Ising model on the ruby lattice, with J₁, J₂, J₄, J₅, J₆ and J₇

The infinite ruby lattice has sites (−1,−1), (2,−1), (1,1), (3,1), (−1,2), (1,3), repeated with periods (5,0) and (0,5), with metric R² = x² + xy + y². Each site has a spin σ = ±1, and H = Σ J σᵢσⱼ, counting each pair once, with couplings labelled by symmetry class.

class | R² | example | pairs per site
1 | 3 | (2,−1) to (1,1) | 1
2 | 4 | (1,1) to (3,1) | 1
4 | 9 | (−2,1) to (1,1) | 1
5 | 12 | (−1,−1) to (1,1) | 1/2
6 | 13 | (1,1) to (4,2) | 2
7 | 19 | (1,−2) to (3,1) | 2

Bound the ground-state energy per site, E₀, for (J₁, J₂, J₄, J₅, J₆, J₇) = (−3, −1, 1, 1, 1, −1), (6, −5, 3, 2, −1, 1), (6, 3, 3, −5, −5, 5), (6, 4, 1, −1, 1, −1) and (6, 5, −2, 2, 6, 3).

With spatial averages C = ⟨σᵢσⱼ⟩, the energy per site is E = J₁C₁ + J₂C₂ + J₄C₄ + (1/2)J₅C₅ + 2J₆C₆ + 2J₇C₇. An inequality that holds in every state of a small cluster can be averaged over all the cluster's symmetry images. That makes it a linear constraint on these moments in any configuration, periodic or not. Below, a, b, c, … are the values on a cluster's sites, in order, and brackets give the classes of their pairs. Each step adds a constraint that the last optimum violates, and minimizes E again. The steps were picked from a wider search, with the final certificate known.

For (−3, −1, 1, 1, 1, −1), E = −3C₁ − C₂ + C₄ + (1/2)C₅ + 2C₆ − 2C₇. Term by term, E ≥ −19/2 at the moments (C₁, C₂, C₄, C₅, C₆, C₇) = (1, 1, −1, −1, −1, 1).
On the triangle a (2,−1), b (1,1), c (4,2) [ab in class 1; bc in 6; ac in 7], ⟨(b+c−a)²⟩ = 3 − 2C₁ + 2C₆ − 2C₇ ≥ 1, as the sum is odd, so L₁ = 1 − C₁ + C₆ − C₇ ≥ 0. It was −2 at the last optimum; now linear programming gives E ≥ −11/2 at (1, 1, −1, −1, −1, −1).
On the triangle a (−2,1), b (1,1), c (−1,2) [ac, bc in 1; ab in 4], (a+b−c)² ≥ 1 gives L₂ = 1 − 2C₁ + C₄ ≥ 0. It was −2; now E ≥ −9/2 at (0, 1, −1, −1, −1, 0).
On (1,−2), (1,1), (3,1) [bc in 2; ab in 4; ac in 7], (a+b−c)² ≥ 1 gives L₃ = 1 − C₂ + C₄ − C₇ ≥ 0. It was −1; now E ≥ −25/6 at (1/3, 1, −1/3, −1, −1, −1/3).
On (1,1), (3,1), (−1,2) [ac in 1; ab in 2; bc in 6], (b+c−a)² ≥ 1 gives L₄ = 1 − C₁ − C₂ + C₆ ≥ 0. It was −4/3; now E ≥ −7/2 at (1, 1, 1, −1, 1, 1).
The certificate is E + 7/2 = (3/2)L₁ + (1/2)L₂ + (1/2)L₃ + (1/2)L₄ + (1/2)(1 + C₅), in which no term is negative. From above, a search of periodic cells suggests σ = −1 only at (1,−2), (2,−1), (1,1), (3,1), (6,1), (8,1), (4,2), (1,3), (−1,4), with periods (5,5), (−5,10) (18-site cell). Per cell 6 of 18, 6 of 18, 12 of 18, 9 of 9, 24 of 36 and 12 of 36 pairs are antiparallel, and the moments are (1/3, 1/3, −1/3, −1, −1/3, 1/3), so E₀ = −7/2.
Relative to the ordering energy (a uniformly random configuration’s energy minus this one’s), 7/2, the gap went 171%, 57%, 29%, 19%, 0, and dropping one constraint reopens it to 57% (L₁), 29% (L₂), 29% (L₃) or 19% (L₄). The simpler choice of σ = −1 only where 4x − y ≡ 1, 4, 7, 8 mod 10 (12-site cell) has moments (1/3, −1/3, −1/3, −1, −1/3, 1/3), so the certificate's nonzero terms are L₃ = 2/3 and L₄ = 2/3, and it lies (1/2)·(2/3) + (1/2)·(2/3) = 2/3 above the lower bound.

For (6, −5, 3, 2, −1, 1), E = 6C₁ − 5C₂ + 3C₄ + C₅ − 2C₆ + 2C₇. With L₁ to L₄, E ≥ −19 at (−1, 1, −1, −1, 1, −1).
On the sites of L₂, (a+b+c)² ≥ 1 gives L₅ = 1 + 2C₁ + C₄ ≥ 0. It was −2; now E ≥ −13 at (−1, 1, 1, −1, 1, −1).
On the sites of L₄, (a−b+c)² ≥ 1 gives L₆ = 1 + C₁ − C₂ − C₆ ≥ 0. It was −2; now E ≥ −11 at (0, 1, −1, −1, 0, −1).
On (4,−1), (−1,2), (2,4) [all pairs in class 7], (a+b+c)² ≥ 1 gives L₇ = 1 + 3C₇ ≥ 0. It was −2; now E ≥ −9 at (−1/3, 1, −1/3, −1, −1/3, −1/3).
On (2,−1), (−2,1), (1,3) [ab in 5; ac in 6; bc in 7], (a+b+c)² ≥ 1 gives L₈ = 1 + C₅ + C₆ + C₇ ≥ 0. It was −2/3; now E ≥ −25/3 at (−1/3, 1, −1/3, −1/3, −1/3, −1/3).
On a (1,−2), b (2,−1), c (−2,1), d (1,1), e (−1,2) [ab, bd, ce, de in 1; ac, ad, be, cd in 4; ae, bc in 5], ⟨(a+b+c+d+e)²⟩ = 5 + 8C₁ + 8C₄ + 4C₅ ≥ 1, so L₉ = 1 + 2C₁ + 2C₄ + C₅ ≥ 0. It was −2/3; now E ≥ −23/3 at (−5/9, 1, 1/9, −1/9, −5/9, −1/3).
The certificate is E + 23/3 = L₅ + 2L₆ + (2/3)L₇ + L₉ + 3(1 − C₂). Take σ = −1 only where 9x − y ≡ 1, 2, 3, 4, 6, 8, 17, 19 mod 20 (24-site cell). Per cell 16 of 24, 0 of 24, 16 of 24, 4 of 12, 32 of 48 and 32 of 48 pairs are antiparallel, and the moments are (−1/3, 1, −1/3, 1/3, −1/3, −1/3), so E₀ = −23/3.
Relative to the ordering energy, 23/3, the gap went 148%, 70%, 43%, 17%, 8.7%, 0, and dropping one constraint reopens it to 13% (L₅), 52% (L₆), 17% (L₇) or 8.7% (L₉). The simpler choice of σ = −1 only where y ≡ 0 mod 2 (12-site cell) has moments (−1/3, 1, −1/3, 1, −1/3, −1/3), so the certificate's nonzero term is L₉ = 2/3, and it lies 2/3 above the lower bound.

For (6, 3, 3, −5, −5, 5), E = 6C₁ + 3C₂ + 3C₄ − (5/2)C₅ − 10C₆ + 10C₇. With L₁ to L₉, E ≥ −131/6 at (−1, −1, 1, 1, 1, −1/3).
On (1,1), (4,2), (2,4) [bc in 2; ab, ac in 6], (b+c−a)² ≥ 1 gives L₁₀ = 1 + C₂ − 2C₆ ≥ 0. It was −2; now E ≥ −29/2 at (0, 1/3, −1, 1, 2/3, −1/3).
On the sites of L₈, (b+c−a)² ≥ 1 gives L₁₁ = 1 − C₅ − C₆ + C₇ ≥ 0. It was −1; now E ≥ −165/14 at (−3/7, 1/21, −1/7, 1/7, 11/21, −1/3).
On a (2,−1), b (4,−1), c (1,1), d (−1,2), e (1,3) [ac, cd in 1; ab, ce in 2; bc, de in a further class 3, with R² = 7; ad in 4; ae, be in 6; bd in 7], ⟨(a+b+c+d−e)²⟩ = 5 + 4C₁ + 2C₄ − 4C₆ + 2C₇ ≥ 1, so L₁₂ = 2 + 2C₁ + C₄ − 2C₆ + C₇ ≥ 0. It was −8/21; now E ≥ −23/2 at (−1, −1/3, 1, 1/3, 1/3, −1/3).
The certificate is E + 23/2 = (9/4)L₅ + (9/4)L₇ + 3L₁₀ + (5/2)L₁₁ + (3/4)L₁₂. Take σ = −1 only where 4x − y ≡ 1, 2, 3, 4, 8, 9, 16, 17 mod 20 (24-site cell). Per cell 16 of 24, 16 of 24, 16 of 24, 4 of 12, 16 of 48 and 32 of 48 pairs are antiparallel, and the moments are (−1/3, −1/3, −1/3, 1/3, 1/3, −1/3), so E₀ = −23/2.
Relative to the ordering energy, 23/2, the gap went 90%, 26%, 2.5%, 0, and dropping one constraint reopens it to 13% (L₅), 39% (L₇), 26% (L₁₀), 14% (L₁₁) or 2.5% (L₁₂). The simpler choice of σ = −1 only where y ≡ 1, 4, 7, 8 mod 10 (12-site cell) has moments (−1, −1/3, 1, −1, 1/3, −1/3), so the certificate's nonzero term is L₁₁ = 4/3, and it lies (5/2)·(4/3) = 10/3 above the lower bound.

For (6, 4, 1, −1, 1, −1), E = 6C₁ + 4C₂ + C₄ − (1/2)C₅ + 2C₆ − 2C₇. With L₁ to L₁₂, E ≥ −27/2 at (−1, −1, 1, 1, −1, 1).
On the sites of L₄, (a+b+c)² ≥ 1 gives L₁₃ = 1 + C₁ + C₂ + C₆ ≥ 0. It was −2; now E ≥ −49/6 at (−1, −1/3, 1, 1, 1/3, 1).
On the sites of L₃, (b+c−a)² ≥ 1 gives L₁₄ = 1 + C₂ − C₄ − C₇ ≥ 0. It was −4/3; now E ≥ −15/2 at (0, −1, −1, 1, 0, 1).
On (1,−2), (−2,1), (1,1) [all pairs in class 4], (a+b+c)² ≥ 1 gives L₁₅ = 1 + 3C₄ ≥ 0. It was −2; now E ≥ −41/6 at (−1/3, −7/9, −1/3, 1, 1/9, 5/9).
On (1,1), (3,1), (1,3) [all pairs in class 2], (a+b+c)² ≥ 1 gives L₁₆ = 1 + 3C₂ ≥ 0. It was −4/3, but (−1/3, −1/3, −1/3, 1, −1/3, 1) still reaches −41/6.
On the sites of L₈, (a−b+c)² ≥ 1 gives L₁₇ = 1 − C₅ + C₆ − C₇ ≥ 0. It was −4/3; now E ≥ −61/10 at (−7/15, −1/3, −1/15, 1/15, −1/5, 11/15).
On (4,−1), (1,1), (−1,2) [bc in 1; ab in 3; ac in 7], (b+c−a)² ≥ 1 gives 1 + C₁ − C₇ − C₃ ≥ 0. On a (2,−1), b (4,−1), c (1,1), d (3,1), e (1,3) [ac, bd in 1; ab, cd, ce, de in 2; ad, bc in 3; ae, be in 6], ⟨(a+b+c+d+e)²⟩ = 5 + 4C₁ + 8C₂ + 4C₆ + 4C₃ ≥ 1, so 1 + C₁ + 2C₂ + C₆ + C₃ ≥ 0. Adding these two cancels C₃ and leaves L₁₈ = 2 + 2C₁ + 2C₂ + C₆ − C₇ ≥ 0. It was −8/15; now E ≥ −11/2 at (−1, 0, 1, 1, 0, 0).
On a (1,−2), b (2,−1), c (−2,1), d (1,1), e (3,1), f (−1,2), g (1,3), add these lines, whose means follow the arrows:
  ab + bd + cf + df → 4C₁
  de + dg + eg → 3C₂
  −ac → −C₄
  −(af + bc) → −2C₅
  bg + ef → 2C₆
  −(ae + cg) → −2C₇
Over 2⁷ states the least sum is −4, so L₁₉ = 4 + 4C₁ + 3C₂ − C₄ − 2C₅ + 2C₆ − 2C₇ ≥ 0. It was −3; now E ≥ −31/6 at (−1/3, −1/3, −1/3, 1/3, −1/3, 1/3).
The certificate is E + 31/6 = (1/2)L₅ + (1/2)L₉ + (1/6)L₁₆ + L₁₈ + (1/2)L₁₉. Take σ = −1 only at (1,−7), (2,−6), (4,−3), (−1,−1), (2,−1), (1,1), (8,1), (−6,2), (4,2), (−3,4), (−1,4), (1,6), with periods (5,5), (10,−10) (24-site cell). Per cell 16 of 24, 16 of 24, 16 of 24, 4 of 12, 24 of 48 and 8 of 48 pairs are antiparallel, and the moments are (−1/3, −1/3, −1/3, 1/3, 0, 2/3), so E₀ = −31/6.
Relative to the ordering energy, 31/6, the gap went 161%, 58%, 45%, 32%, 32%, 18%, 6.5%, 0, and dropping one constraint reopens it to 3.5% (L₅), 2.2% (L₁₆), 6.5% (L₁₈) or 6.5% (L₁₉). Dropping just L₉ costs nothing. The simpler choice of σ = −1 only where x ≡ 1, 3 mod 5 (6-site cell) has moments (−1, 1, 1, −1, −1, 1), so the certificate's nonzero term is L₁₆ = 4, and it lies (1/6)·4 = 2/3 above the lower bound.

For (6, 5, −2, 2, 6, 3), E = 6C₁ + 5C₂ − 2C₄ + C₅ + 12C₆ + 6C₇. With L₁ to L₁₉, E ≥ −50/3 at (−1, 1, 1, 1/3, −1, −1/3).
On the sites of L₁, (a+b+c)² ≥ 1 gives L₂₀ = 1 + C₁ + C₆ + C₇ ≥ 0. It was −4/3; now E ≥ −46/3 at (1/3, −1/3, 1, 1/3, −1, −1/3).
On the sites of L₁₀, (a+b+c)² ≥ 1 gives L₂₁ = 1 + C₂ + 2C₆ ≥ 0. It was −4/3; now E ≥ −12 at (−1/3, −1/3, 1, −1/3, −1/3, −1/3).
On a (2,−1), b (4,−1), c (1,1), d (−1,2), e (4,2), f (1,3), g (2,4) [ac, cd, fg in 1; ab, cf, eg in 2; bc, df, ef in 3; ad, be in 4; af, bf, ce, cg in 6; ae, bd, bg, dg in 7; ag, de in a further class 8′, with R² = 25], ⟨(2a−b+c−d+2e+f+g)²⟩ = 13 + 4C₁ + 2C₂ − 8C₄ + 8C₆ + 6C₇ ≥ 1, so L₂₂ = 6 + 2C₁ + C₂ − 4C₄ + 4C₆ + 3C₇ ≥ 0. It was −4/3; now E ≥ −34/3 at (−1/3, −1/3, 2/3, −1/3, −1/3, −1/3).
On a (1,−2), b (2,−1), c (4,−1), d (−2,1), e (1,1), f (3,1), g (−1,2), k (4,2), l (1,3), m (−1,4), o (2,4), add:
  cf + fk + lm + lo → 4C₁
  2fl + bc + ef + el + gm → 6C₂
  −(ad + bg + ck + mo) → −4C₄
  ag + bd → 2C₅
  2(bl + cl + fg + fm) + ac + dm + ek + eo → 12C₆
  af + bm + cg + co + dl + km → 6C₇
Over 2¹¹ states the least sum is −10, so L₂₃ = 5 + 2C₁ + 3C₂ − 2C₄ + C₅ + 6C₆ + 3C₇ ≥ 0. It was −4/3; now E ≥ −10 at (−1, 1, 1, −1, −1, 1).
The certificate is E + 10 = L₁₃ + 3L₂₀ + L₂₁ + L₂₃. Take σ = −1 only where x ≡ 1, 3 mod 5 (6-site cell). Per cell 6 of 6, 0 of 6, 0 of 6, 3 of 3, 12 of 12 and 0 of 12 pairs are antiparallel, which matches the optimum, so E₀ = −10.
Relative to the ordering energy, 10, the gap went 67%, 53%, 20%, 13%, 0, and dropping one constraint reopens it to 2.2% (L₁₃), 20% (L₂₀), 8.9% (L₂₁) or 13% (L₂₃). For general couplings the multipliers are (5J₁ − 10J₂ − 4J₄ + 6J₅ + 10J₆ − 20J₇)/6 on L₅, (28J₂ + 16J₄ + 44J₇ − 8J₁ − 9J₅ − 28J₆)/6 on L₁₃, (J₁ − 2J₂ − 2J₄ + 2J₆ − 4J₇)/6 on L₁₉, (8J₂ + 8J₄ + 28J₇ − 4J₁ − 9J₅ − 8J₆)/6 on L₂₀, (2J₄ + 10J₆ − J₁ − 4J₂ − 8J₇)/6 on L₂₁ and (2J₁ − 4J₂ − 4J₄ + 3J₅ + 4J₆ − 8J₇)/6 on L₂₃. Varying J₆ alone, the proof holds for 6 ≤ J₆ ≤ 87/14.

The searches whose results were kept took 0.3 s, with candidate clusters and inequalities already listed.